Casimir inequalities for a spin-(½, ½, ½, 2, ½) Heisenberg strip with five sites, one hexagon and one pendant spin per cell

Each cell n ∈ ℤ has spins aₙ, bₙ, cₙ, dₙ and fₙ of lengths ½, ½, ½, 2 and ½ (ħ = 1), and

H = Σₙ [−3 (aₙ·bₙ + fₙ·cₙ₊₁) + 2 (aₙ·cₙ + aₙ·dₙ + cₙ·aₙ₊₁ + dₙ·fₙ)].

Bound the ground-state energy per cell, e, in exact rationals by adding angular momenta.

Bounds and percentage ranges are rounded outwards (lower ends down, upper ends up). The gap and percentages come from the printed bounds.

Averaged over n, let x = ⟨aₙ·bₙ⟩, y = ⟨aₙ·cₙ⟩, z = ⟨aₙ·dₙ⟩, u = ⟨cₙ·aₙ₊₁⟩, v = ⟨dₙ·fₙ⟩ and w = ⟨fₙ·cₙ₊₁⟩, so that e = −3x + 2y + 2z + 2u + 2v − 3w. A block here is two groups of spins, with one coupling inside each and one between them. The pairs in a group of total length A add up to [A(A + 1) − Σs(s + 1)]/2, and groups of lengths A ≥ B have a scalar product in [−B(A + 1), AB]. A block's lowest level is a linear inequality on the means, and a linear program combines these.

Single bonds give x ≤ 1/4, y ≥ −3/4, z ≥ −3/2, u ≥ −3/4, v ≥ −3/2 and w ≤ 1/4, so e ≥ −3/4 − 3/2 − 3 − 3/2 − 3 − 3/4 = −21/2 = −10.5.

Blocks of three spins:
- a₁·(c₁ + d₁) ≥ −½×(5/2 + 1), so y + z ≥ −7/4 (the last optimum had −9/4).
- c₁·(a₁ + a₂) ≥ −½×(1 + 1), so y + u ≥ −1 (was −3/2).
- a₂·(c₁ + d₂) ≥ −½×(5/2 + 1), so z + u ≥ −7/4 (was −9/4).
Then e = −3x + (y + z) + (y + u) + (z + u) + 2v − 3w ≥ −3/4 − 7/4 − 1 − 7/4 − 3 − 3/4 = −9. An optimal point is x = 1/4, y = −1/2, z = −5/4, u = −1/2, v = −3/2, w = 1/4.

Blocks of four spins:
- a₂·(c₁ + c₂ + d₂) ≥ −½×(3 + 1), so y + z + u ≥ −2 (was −9/4).
Then e = −3x + 2(y + z + u) + 2v − 3w ≥ −3/4 − 4 − 3 − 3/4 = −17/2 = −8.5. An optimal point is x = 1/4, y = −1/4, z = −3/2, u = −1/4, v = −3/2, w = 1/4. Such blocks of five or six gain nothing in x, y, z, u, v and w alone.

Bring in the uncoupled p = ⟨cₙ·dₙ⟩, q = ⟨cₙ·fₙ⟩, r = ⟨cₙ·cₙ₊₁⟩ and t = ⟨cₙ·dₙ₊₁⟩, which must cancel in the end:
- With c₁ + c₂ + d₂ of length 1, 2 or 3, 6 a₂·(c₁ + c₂ + d₂) + c₁·c₂ + c₁·d₂ + c₂·d₂ is at least −6 − 11/4 = −35/4, −9 − 3/4 = −39/4 or −12 + 9/4 = −39/4, so 6y + 6z + 6u + p + r + t ≥ −39/4.
- With d₁ + f₁ of length 3/2 or 5/2, −5 c₁·(d₁ + f₁) + d₁·f₁ is at least −15/4 − 3/2 = −21/4 or −25/4 + 1 = −21/4, so v − 5p − 5q ≥ −21/4.
- With c₁ + f₁ of length 0 or 1, −2 c₂·(c₁ + f₁) + c₁·f₁ is at least 0 − 3/4 = −3/4 or −1 + 1/4 = −3/4, so −2w + q − 2r ≥ −3/4.
- With c₁ + c₂ of length 0 or 1, −d₂·(c₁ + c₂) + 2 c₁·c₂ is at least 0 − 3/2 = −3/2 or −2 + 1/2 = −3/2, so −p + 2r − t ≥ −3/2.
- c₁·d₂ ≤ ½×2, so t ≤ 1.
Then e = −3x + (1/3)(6y + 6z + 6u + p + r + t) + (39/20)v + (1/20)(v − 5p − 5q) − (5/2)w + (1/4)(−2w + q − 2r) + (1/12)(−p + 2r − t) − (1/4)t ≥ −3/4 − 13/4 − 117/40 − 21/80 − 5/8 − 3/16 − 1/8 − 1/4 = −67/8 = −8.375. An optimal point is x = 1/4, y = −3/16, z = −17/16, u = −11/16, v = −3/2, w = 1/4, p = 3/4, q = 0, r = 1/8, t = 1.

All two-group blocks of up to six among seven consecutive spins (ordered a₁, b₁, c₁, d₁, f₁, a₂, …), with 30 unknowns, give e ≥ −8.3617 from 18 inequalities, a separate certificate that is not printed. The uncoupled p, q, r and t were picked with hindsight, by trying subsets of the means in this program's certificate.

From above, take products of blocks in which two groups at full length are coupled to their least total spin. The projection theorem gives the moments, and a bond between blocks has their product. Periods of 1 and 2 cells were searched.
- Single spins, repeated every two cells: point a₁, b₁, f₁, c₂, d₂ up and c₁, d₁, a₂, b₂, f₂ down. Then x = 1/4, y = −1/4, z = −1, u = 1/4, v = −1 and w = 1/4, so e ≤ −11/2 = −5.5.
- Pairs, repeated every cell: couple d₁ with f₁ to total spin 3/2, pointing down, so that ⟨d₁·f₁⟩ = −3/2, ⟨dᶻ₁⟩ = −9/5 and ⟨fᶻ₁⟩ = 3/10; point a₁, b₁ up and c₁ down. Then x = 1/4, y = −1/4, z = −9/10, u = −1/4, v = −3/2 and w = −3/20, so e ≤ −61/10 = −6.1.
- Up to five spins, repeated every cell: couple a₁ + b₁ + f₁ + c₂ (spin 2) with d₁ to a singlet, so that, for example, ⟨a₁·d₁⟩ = −3/2. Then x = 1/4, y = 0, z = −3/2, u = 0, v = −3/2 and w = 1/4, so e ≤ −15/2 = −7.5.

Numerically, locally translation-invariant density matrices on 9 spins certify e ≥ −8.074 (2 s for the best cluster tried), and a matrix-product state of bond dimension 32 certifies e ≤ −7.916 (2 s). The gap between the rational bounds −8.3617 (from all two-group blocks) and −15/2 is 0.862, about 11% of |e| ≈ 7.916. By the numerical bounds, the rational lower bound's own error is 33 to 52% of that gap.

The matrix-product state has x = 0.2492, y = −0.1493, z = −1.4020, u = −0.2243, v = −1.4865, w = 0.2149, p = 0.3534, q = −0.0613, r = −0.0085 and t = 0.6395 (uncertified). Its excess over −67/8, which includes its own error, is the sum of each inequality's slack times its multiplier:

inequality | slack | multiplier | product
x ≤ 1/4 | 0.0008 | 3 | 0.0024
6y + 6z + 6u + p + r + t ≥ −39/4 | 0.0808 | 1/3 | 0.0269
v ≥ −3/2 | 0.0135 | 39/20 | 0.0263
v − 5p − 5q ≥ −21/4 | 2.3030 | 1/20 | 0.1152
w ≤ 1/4 | 0.0351 | 5/2 | 0.0878
−2w + q − 2r ≥ −3/4 | 0.2759 | 1/4 | 0.0690
−p + 2r − t ≥ −3/2 | 0.4901 | 1/12 | 0.0408
t ≤ 1 | 0.3605 | 1/4 | 0.0901

These products, from the rounded means, add up to 0.4585.